Three lower bounds compared for a particle on the 4-sphere

(a) A particle on the unit 4-sphere has H = −∇² + V with V = (1/2) cos²θ + 2 cos⁴θ (ħ²/2m = 1), where θ is the angle from a pole. E₀ is its lowest energy. Bound E₀ by a solvable potential, by a factorization and by Temple's inequality.
(b) As in (a), with V = cos²θ + 2 cos⁴θ.

Bounds are rounded outwards (lower ones down, upper ones up), and energy variances are rounded up. Gaps, percentages and ratios of misses come from the rounded numbers as printed.

(a) The ground state has no node, so work among functions of θ alone. Here ∇²ψ = ψ″ + 3ψ′ cot θ, with weight sin³θ. With c = cos θ ∈ [−1, 1], V = 2c⁴ + c²/2.

Without V, level n is n(n + 3). Since
  V = 2c⁴ + c²/2 ≥ 0
min–max gives E₀ ≥ 0.

For real W(θ), integrating ‖ψ′ + Wψ‖² by parts gives H = A†A + U, with A = d/dθ + W and U = V + div W − W², where div W = W′ + 3W cot θ. As A†A ≥ 0, E₀ ≥ inf U, and a number lies under U if the difference can be written with no negative term. With W = (bc³ + ac) sin θ, U = b²c⁸ + (2ab − b²)c⁶ + (a² − 2ab + 7b + 2)c⁴ + (−a² + 5a − 3b + 1/2)c² − a, and inf U is largest near a = −0.255 and b = −0.287. For W = (−29c³/100 − 51c/200) sin θ,
  div W = −203c⁴/100 − 81c²/200 + 51/200 and W² = −841c⁸/10000 − 319c⁶/5000 + 663c⁴/8000 + 2601c²/40000
  U = 841c⁸/10000 + 319c⁶/5000 − 903c⁴/8000 + 1199c²/40000 + 51/200
  U − 127/500 = c²(c² − 1/2)²(841c²/10000 + 1479/10000) + (7/500)(c² − 1/4)² + 1/8000 ≥ 0
so E₀ ≥ 127/500 = 0.254.

Let E₁ be the next level in this sector. Without V, level n is n(n + 3). Since
  V = 2c⁴ + c²/2 ≥ 0
min–max gives E₁ ≥ 4. If E₁ ≥ ρ, then (H − E₀)(H − ρ) ≥ 0, so a state of mean energy η < ρ and variance σ² gives Temple's bounds η − σ²/(ρ − η) ≤ E₀ ≤ η.

For ψ = 1 − c²/6, Hψ = −c⁶/3 + 23c⁴/12 − 7c²/6 + 1/3. Averaging over the normalized measure, ⟨cⁿ⁺²⟩/⟨cⁿ⟩ = (n + 1)/(n + 5) and odd moments vanish, so ⟨c²⟩ = 1/5, ⟨c⁴⟩ = 3/35, ⟨c⁶⟩ = 1/21, ⟨c⁸⟩ = 1/33, ⟨c¹⁰⟩ = 3/143 and ⟨c¹²⟩ = 1/65. Then
  ‖ψ‖² = ⟨c⁴/36 − c²/3 + 1⟩ = 1/420 − 1/15 + 1 = 131/140
  (ψ, Hψ) = ⟨c⁸/18 − 47c⁶/72 + 19c⁴/9 − 11c²/9 + 1/3⟩ = 1/594 − 47/1512 + 19/105 − 11/45 + 1/3 = 1333/5544
  ‖Hψ‖² = ⟨c¹²/9 − 23c¹⁰/18 + 641c⁸/144 − 169c⁶/36 + 95c⁴/36 − 7c²/9 + 1/9⟩ = 1/585 − 23/858 + 641/4752 − 169/756 + 19/84 − 7/45 + 1/9 = 99/1456
so η = (1333/5544)/(131/140) = 6665/25938 and σ² = (99/1456)/(131/140) − (6665/25938)² < 0.00664. Thus E₀ ≥ 6665/25938 − 0.00664/(4 − 6665/25938) > 0.25518.

So 0.25518 ≤ E₀ ≤ 0.25696, a gap of 0.69% of the zero-point energy. Numerically (uncertified) E₀ ≈ 0.256727. On the same scale the lower bounds 0.00000, 0.25400 and 0.25518 miss it by 100%, 1.1% and 0.60%, and the upper by 0.091%. Here Temple's inequality comes 0.002727/0.001547 ≈ 1.8 times closer than the factorization.

(b) With c = cos θ ∈ [−1, 1], V = 2c⁴ + c².

Without V, level n is n(n + 3). Since
  V = 2c⁴ + c² ≥ 0
min–max gives E₀ ≥ 0.

With W = ac sin θ, U = (a² + 2)c⁴ + (−a² + 5a + 1)c² − a, and inf U is largest near a = −0.330. For W = −(c/3) sin θ,
  div W = 1/3 − 5c²/3 and W² = c²/9 − c⁴/9
  U = 19c⁴/9 − 7c²/9 + 1/3
  U − 1/4 = 19c⁴/9 − 7c²/9 + 1/12 = (19/9)(c² − 7/38)² + 2/171 ≥ 0
so E₀ ≥ 1/4 = 0.25.

Without V, level n is n(n + 3). Since
  V = 2c⁴ + c² ≥ 0
min–max gives E₁ ≥ 4.

For ψ = 1 − c²/5, Hψ = −2c⁶/5 + 9c⁴/5 − c² + 2/5. Averaging over the normalized measure, ⟨cⁿ⁺²⟩/⟨cⁿ⟩ = (n + 1)/(n + 5) and odd moments vanish, so ⟨c²⟩ = 1/5, ⟨c⁴⟩ = 3/35, ⟨c⁶⟩ = 1/21, ⟨c⁸⟩ = 1/33, ⟨c¹⁰⟩ = 3/143 and ⟨c¹²⟩ = 1/65. Then
  ‖ψ‖² = ⟨c⁴/25 − 2c²/5 + 1⟩ = 3/875 − 2/25 + 1 = 808/875
  (ψ, Hψ) = ⟨2c⁸/25 − 19c⁶/25 + 2c⁴ − 27c²/25 + 2/5⟩ = 2/825 − 19/525 + 6/35 − 27/125 + 2/5 = 3096/9625
  ‖Hψ‖² = ⟨4c¹²/25 − 36c¹⁰/25 + 101c⁸/25 − 98c⁶/25 + 61c⁴/25 − 4c²/5 + 4/25⟩ = 4/1625 − 108/3575 + 101/825 − 14/75 + 183/875 − 4/25 + 4/25 = 43976/375375
so η = (3096/9625)/(808/875) = 387/1111 and σ² = (43976/375375)/(808/875) − (387/1111)² < 0.00553. Thus E₀ ≥ 387/1111 − 0.00553/(4 − 387/1111) > 0.34682.

So 0.34682 ≤ E₀ ≤ 0.34834, a gap of 0.44% of the zero-point energy. Numerically (uncertified) E₀ ≈ 0.348127. On the same scale the lower bounds 0.00000, 0.25000 and 0.34682 miss it by 100%, 28% and 0.38%, and the upper by 0.061%. Here Temple's inequality comes 0.098127/0.001307 ≈ 75 times closer than the factorization.